An electron in a tetragonal nanocrystal with 20 facets

In nm, the crystal is cut out by x + y ≤ 6, x + z ≤ 5 and x + 2z ≤ 7, with their images under all sign changes and the exchange of x and y. Bound the lowest eigenvalue λ of the continuum −∇² with hard walls, and the confinement energy 38.1λ/m meV for an effective mass of m = 0.2 electron masses.

Bounds are rounded outwards (lower ones down, upper ones up). Gaps, percentages and energies in meV come from the printed bounds.

facet | copies | corners | area | distance from (0, 0, 0) | copies×area/distance
x + y = 6 | 4 | (3, 3, −2), (1, 5, 0), (3, 3, 2), (5, 1, 0) | 8√2 | 3√2 | 32/3
x + z = 5 | 8 | (5, −1, 0), (5, 1, 0), (3, 3, 2), (3, −3, 2) | 8√2 | 5√2/2 | 128/5
x + 2z = 7 | 8 | (3, −3, 2), (3, 3, 2), (0, 0, 7/2) | 9√5/2 | 7√5/5 | 180/7

The volume is 64 + 320/3 + 84 = 764/3, and a ball of that volume has a lower level (Faber–Krahn), so λ ≥ 0.6383. A trial state that is constant on scaled copies of the surface gives λ ≤ π²Σ(area/distance)/(3×volume) ≈ π²×61.981/(3×254.67), at most 0.8007.

The section at height z or −z has the area S = 68 − 8z − 4z² for 0 ≤ z ≤ 2 and 196 − 112z + 16z² for 2 ≤ z ≤ 7/2. By Faber–Krahn in the plane it costs at least V = (2.4048255…)²π/S, so the lowest level of −f″ + Vf is a lower bound. With each slab's least V, integrate −f″ + Vf = 0.573f downwards from f(7/2) = 0:

down to z | largest S | V ≥ | −f′/f
3.4 | 0.1600 | 113 | 13.5
3.2 | 1.440 | 12.6 | 4.67
3 | 4.000 | 4.54 | 2.87
2.8 | 7.840 | 2.31 | 2.06
2.6 | 12.96 | 1.40 | 1.58
2.4 | 19.36 | 0.938 | 1.26
2.2 | 27.04 | 0.671 | 1.02
2 | 36.00 | 0.504 | 0.836
1.8 | 40.64 | 0.447 | 0.694
1.6 | 44.96 | 0.404 | 0.580
1.4 | 48.96 | 0.371 | 0.483
1.2 | 52.64 | 0.345 | 0.399
1 | 56.00 | 0.324 | 0.323
0.8 | 59.04 | 0.307 | 0.253
0.6 | 61.76 | 0.294 | 0.188
0.4 | 64.16 | 0.283 | 0.125
0.2 | 66.24 | 0.274 | 0.063
0 | 68.00 | 0.267 | 0.0015

With no node and f still growing at the middle, λ ≥ 0.573. Among states even under x → −x, y → −y and z → −z, Liu's Crouzeix–Raviart bound (10052 faces) puts the first two levels above 0.674 and 1.77. Given the second, Lehmann–Goerisch turns each Ritz upper bound into a lower one, here with polynomials on 58 tetrahedra:

degree | functions | lower | upper | gap/upper | time
2 | 85 | 0.700 | 0.719 | 2.6% | 10 ms
3 | 277 | 0.70688 | 0.70759 | 0.10% | 20 ms
4 | 646 | 0.70713 | 0.70731 | 0.025% | 60 ms
6 | 2147 | 0.707205 | 0.707236 | 0.0044% | 0.3 s

With 0.707205 ≤ λ ≤ 0.707236, the energy is 134.722 to 134.729 meV, of which Faber–Krahn proves 90% and the slices 81%. The lowest level that is odd under x → −x lies in [1.28168, 1.28215], by the same method, so it is 109.43 to 109.53 meV higher. The lowest level that is odd under z → −z lies in [1.75196, 1.75286], by the same method, so it is 199.01 to 199.20 meV higher.